Spectral gap of a quantum graph with twelve vertices and 17 wires

The wires are AB, CI, DK of length 1; BH, CE, DJ, EF, FH, FI, GJ, GL of length 2; AH, AJ, BC, CD, EG, IJ of length 4. The Hamiltonian is −d²/dx², with ψ continuous and outgoing slopes that add up to zero at each vertex, so λ₁ = 0. Bound the gap λ₂. Does deleting a wire raise it or lower it?

Bounds are rounded outwards (lower ones down, upper ones up). Percentages and ratios come from the printed bounds.

Cutting DK or GL disconnects the graph, so rearrangement compares it only with an interval of the same length 43 (Nicaise): λ₂ ≥ π²/1849 ≥ 0.00533.

From above, take ψ linear on each wire, with A = −8, B = −8, C = 0, D = 6, E = 1, F = −3, G = 9, H = −8, I = 0, J = 5, K = 6, L = 11.

wire | ℓ | ∫ψ′² | ∫ψ | ∫ψ²
AB | 1 | 0 | −8 | 64
AH | 4 | 0 | −32 | 256
AJ | 4 | 169/4 | −6 | 196/3
BC | 4 | 16 | −16 | 256/3
BH | 2 | 0 | −16 | 128
CD | 4 | 9 | 12 | 48
CE | 2 | 1/2 | 1 | 2/3
CI | 1 | 0 | 0 | 0
DJ | 2 | 1/2 | 11 | 182/3
DK | 1 | 0 | 6 | 36
EF | 2 | 8 | −2 | 14/3
EG | 4 | 16 | 20 | 364/3
FH | 2 | 25/2 | −11 | 194/3
FI | 2 | 9/2 | −3 | 6
GJ | 2 | 8 | 14 | 302/3
GL | 2 | 2 | 20 | 602/3
IJ | 4 | 25/4 | 10 | 100/3
all | 43 | 251/2 | 0 | 3826/3

Its mean is zero, so λ₂ ≤ (251/2)/(3826/3) = 753/7652 ≤ 0.09841.

On all such functions, ∫ψ′² − 0.096∫ψ² has the diagonal (1.212, 1.526, 1.648, 1.526, 0.994, 1.308, 0.994, 0.994, 1.526, 1.116, 0.968, 0.436) and the off-diagonals −1.016 for ℓ = 1, −0.532 for ℓ = 2 and −0.314 for ℓ = 4. Of its pivots 1.21, 0.674, 1.50, 1.46, 0.797, 0.953, 0.824, −0.596, 1.26, 0.945, 0.170, 0.019, one is negative, so these functions' gap exceeds 0.096. The rest of a general ψ vanishes at the vertices, adds its energy without a cross term, and costs at least π²/16. By Cauchy–Schwarz, 1/λ₂ ≤ 1/0.096 + 16/π², so λ₂ ≥ 0.08307. Dividing the wires into equal elements, the same two arguments give:

length | nodes | lower | upper | width/upper | time
1 | 38 | 0.09119 | 0.09205 | 0.93% | 3 ms
1/2 | 81 | 0.09130 | 0.09152 | 0.24% | 8 ms
1/4 | 167 | 0.091336 | 0.091389 | 0.058% | 20 ms
1/8 | 339 | 0.091343 | 0.091357 | 0.015% | 0.1 s

On a wire of length ℓ, a solution of energy k² is fixed by its end values, which allows an exact count. The number of levels below k² is Σ⌊kℓ/π⌋ plus the number of negative Gaussian pivots of the vertex matrix with diagonal Σ cot kℓ and off-diagonals −1/sin kℓ.

Here every kℓ is below π, so only the pivots count.

k | pivots, A to L | count
0.30223 | 3.96, 2.19, 4.89, 4.80, 2.61, 3.16, 2.67, −2.28, 3.84, 3.07, 0.532, 0.00010 | 1
0.30224 | 3.96, 2.19, 4.89, 4.80, 2.61, 3.16, 2.67, −2.28, 3.84, 3.07, 0.532, −0.00014 | 2

The count alone gives 0.0913429 ≤ λ₂ ≤ 0.0913491, and its lower bound is 17 times the first one. The elements' best lower bound is sharper, so in all 0.091343 ≤ λ₂ ≤ 0.0913491.

Deleting a wire removes both a connection and some length. The same count is repeated for each wire that lies on a loop.

deleted | trial ψ at its vertices | new λ₂ ≥ | new λ₂ ≤ | change of midpoint
AJ | −8, 5 | 0.059109 | 0.059110 | −35%
BC | −8, 0 | 0.076560 | 0.076561 | −16%
EG | 1, 9 | 0.076456 | 0.076457 | −16%
CD | 0, 6 | 0.083302 | 0.083303 | −8.8%
FH | −3, −8 | 0.058536 | 0.058537 | −36%
IJ | 0, 5 | 0.085960 | 0.085961 | −5.9%
EF | 1, −3 | 0.075914 | 0.075915 | −17%
GJ | 9, 5 | 0.050344 | 0.050345 | −45%
FI | −3, 0 | 0.083460 | 0.083461 | −8.6%
CE | 0, 1 | 0.088440 | 0.088441 | −3.2%
DJ | 6, 5 | 0.074112 | 0.074114 | −19%
AB | −8, −8 | 0.094129 | 0.094130 | +3.0%
AH | −8, −8 | 0.11255 | 0.11256 | +23%
BH | −8, −8 | 0.10074 | 0.10075 | +10%
CI | 0, 0 | 0.091340 | 0.091341 | −0.006%

Among these, the largest rise is 23%, for AH, and the largest fall is 45%, for GJ.